A stack of two layers of electrons

Fermions with the Coulomb interaction fill parallel planes, each with density 1/(πr_s²) and a neutralizing background in that plane, with no tunnelling. In Hartree units, we bound the ground-state energy per particle, ε, for d = 1, 2 and 5.

Layer | Height z | Charge | r_s | Flavours | Principal masses
1 | 0 | −1 | 1.5 | 4 | 1, 9
2 | d | −1 | 1.5 | 2 | 1, 2

Bounds on ε are rounded outwards (lower ones down, upper ones up). Gaps and the trial's gain come from the printed numbers.

A layer with ν flavours has kinetic energy at least t = 1/(ν m r_s²), and its Fermi sea has the exchange energy −8/(3π√ν r_s), with m the masses' geometric mean and exchange reduced by the ellipse. From above, each layer is independently a sea, a polarized sea or a crystal (a polarized determinant of Gaussians on a triangular lattice). Let x be its share of the particles.

Layer | Share x | t | Exchange | Best state | Kinetic | Potential
1 | 1/2 | 0.0370 | −0.263 | polarized | 0.1481 | −0.5259
2 | 1/2 | 0.1571 | −0.397 | polarized | 0.3143 | −0.5617
So Σxt = 0.0971 and ε ≤ −0.312.

From below (Onsager, Lieb–Narnhofer), smear each charge of layer i, and its background, over a ball of radius Rᵢ, and let zᵢⱼ be the layers' distances. By Newton's theorem that can only lower repulsion. The smeared energy is positive, once the self-energies 3x/(5R) are added. A sheet's potential is −2πn|z|, so unsmearing the backgrounds costs xᵢ⟨|zᵢⱼ + h − h′| − zᵢⱼ⟩/r_s,j² for each ordered pair of layers, h and h′ being heights in their balls. Within a layer that's 18xR/(35r_s²). For hollow shells 3/5 and 18/35 become 1/2 and 2/3.

d = 1 | 1 | 2
R | 1.32 | 1.32
R/r_s | 0.88 | 0.88
self-energy | 0.2273 | 0.2273
own background | 0.1509 | 0.1509
The overlap 1–2 (1.32 + 1.32 > 1) costs 0.0405. So ε ≥ 0.0971 − 0.4546 − 0.3018 − 0.0405, which certifies −0.700.

d = 2 | 1 | 2
R | 1.55 | 1.55
R/r_s | 1.0 | 1.0
self-energy | 0.1935 | 0.1935
own background | 0.1771 | 0.1771
The overlap 1–2 (1.55 + 1.55 > 2) costs 0.0036. So ε ≥ 0.0971 − 0.3870 − 0.3542 − 0.0036, which certifies −0.648.

d = 5 | 1 | 2
R | 1.62 | 1.62
R/r_s | 1.1 | 1.1
self-energy | 0.1852 | 0.1852
own background | 0.1851 | 0.1851
No two layers' balls overlap. So ε ≥ 0.0971 − 0.3704 − 0.3702, which certifies −0.644.

ε ≥ | d = 1 | d = 2 | d = 5
equal shells | −0.735 (R = 1.05) | −0.677 (R = 1.24) | −0.673 (R = 1.3)
unequal shells | −0.735 | −0.677 | −0.673
unequal balls | −0.700 | −0.648 | −0.644
best gap/0.409, the trial's gain over Σxt | 95% | 82% | 81%